A strict-correlation bound on the ground state of three electrons hopping on 8 sites of a honeycomb lattice

A finite lattice model has three spin-polarized electrons, at most one per site. Along two unit vectors at 60°, the sites are A (2,0), B (3,0), C (0,1), D (1,1), E (3,1), F (1,2), G (2,2), H (0,3):

     A B
  C D   E
     F G
    H

The softened Coulomb pair energy 300/√(r² + 4) is rounded to w = 134, 113, 106, 90, 83 at squared distances r² = 1, 3, 4, 7, 9. A trap 27r² around D gives the rounded site energies v = A 27, B 81, C 27, D 0, E 108, F 27, G 81, H 81. With n_i counting the particles on site i, the Hamiltonian is Ĥ = T + Σ v_i n_i + W, where W is the total repulsion and T hops with amplitude −t = −8 along the bonds AB, AD, BE, CD, DF, EG, FG, FH. E₀ is its lowest eigenvalue.

Bounds are rounded outwards (lower ones down, upper ones up). Gaps come from the printed numbers.

The pair energies are
    B   C   D   E   F   G   H
A 134 113 134 113 113 106  90
B      90 113 134 106 113  83
C         134  83 113  90 106
D             106 134 113 113
E                 113 134  90
F                     134 134
G                         113

Upper bounds. Without hopping, the best configuration (list of occupied sites) is ACF, with repulsion 113 + 113 + 113 = 339 and site energy 81, so E₀ ≤ 420. A trial vector from diagonalizing 56 states gives E₀ ≤ 405.38, with ⟨n⟩ = A 0.85, B 0.08, C 0.89, D 0.25, E 0.002, F 0.81, G 0.06, H 0.07 (rounding makes them total 3.01). Gaps are relative to the 14.62 that hopping gains.

Lower bounds. For any potential u, Ĥ = (T + Σ (v_i + u_i) n_i) + (W − Σ u_i n_i). The first part describes free fermions, and is at least the sum of its lowest filled levels, which are rounded down here. The second is classical, and is at least its minimum over the 56 configurations.
1. Take u = 0. The filled levels sum to −5.97 + 25.13 + 26.42 = 45.58. The classical minimum is 279, at BCH (tied with CEH). So E₀ ≥ 324.58 (gap 553%).
2. Take u = −v, which leaves bare hopping. The filled levels sum to −17.55 − 10.36 − 9.55 = −37.46. The classical minimum is 339 + 81 = 420, at ACF. So E₀ ≥ 382.54 (gap 156%).
3. Take the mean field of the trial occupations, Σ_{j≠i} w_ij ⟨n_j⟩, rounded and shifted: u = (8, 80, 0, 125, 72, 15, 83, 80). The filled levels sum to 26.26 + 33.79 + 40.31 = 100.36. The classical minimum is 309 − 285 = 24, at BDH. So E₀ ≥ 124.36 (gap 1922%).
4. Maximize over u, which is Kohn–Sham theory with the strictly correlated functional, and round: u = (47, 14, 43, 83, 0, 52, 14, 10). The filled levels sum to 62.45 + 70.50 + 72.16 = 205.11. The classical minimum is 339 − 142 = 197, at ACF (tied with ADH, BCD, CDE and CDG). So E₀ ≥ 402.11 (gap 22%).

Before u is rounded, mixtures of the free ground states and of the classical minima share one density, A 0.81, B 0.09, C 0.89, D 0.30, E 0.01, F 0.70, G 0.09, H 0.11 (uncertified). The determinant of the filled levels is itself a trial state, with energy at most 406.3. The gap of 3.27 has two sources: the trial vector lies 0.67 above step 4's sum of levels and 2.60 above its classical minimum. Eight of the vector's likeliest configurations are
configuration | repulsion W | Σu | W − Σu above its minimum | probability
ACF | 113 + 113 + 113 = 339 | 142 | 0 | 0.603
ADF | 134 + 113 + 134 = 381 | 182 | 2 | 0.080
CDF | 134 + 113 + 134 = 381 | 178 | 6 | 0.064
ACD | 113 + 134 + 134 = 381 | 173 | 11 | 0.055
BCF | 90 + 106 + 113 = 309 | 109 | 3 | 0.051
ACG | 113 + 106 + 90 = 309 | 104 | 8 | 0.045
ACH | 113 + 90 + 106 = 309 | 100 | 12 | 0.044
ADH | 134 + 90 + 113 = 337 | 140 | 0 | 0.012

Changing the hopping, with u optimized anew and each gap relative to that hopping's gain:
t | E₀ ≥, with u = 0 | E₀ ≥, best u | E₀ ≤ | gap
3 | 331.6 | 416.26 | 417.31 | 39%
8 | 324.5 | 402.11 | 405.38 | 22%
30 | 261.0 | 320.19 | 326.61 | 6.9%
80 | 51.0 | 100.33 | 109.05 | 2.8%
300 | −970.0 | −921.60 | −912.48 | 0.68%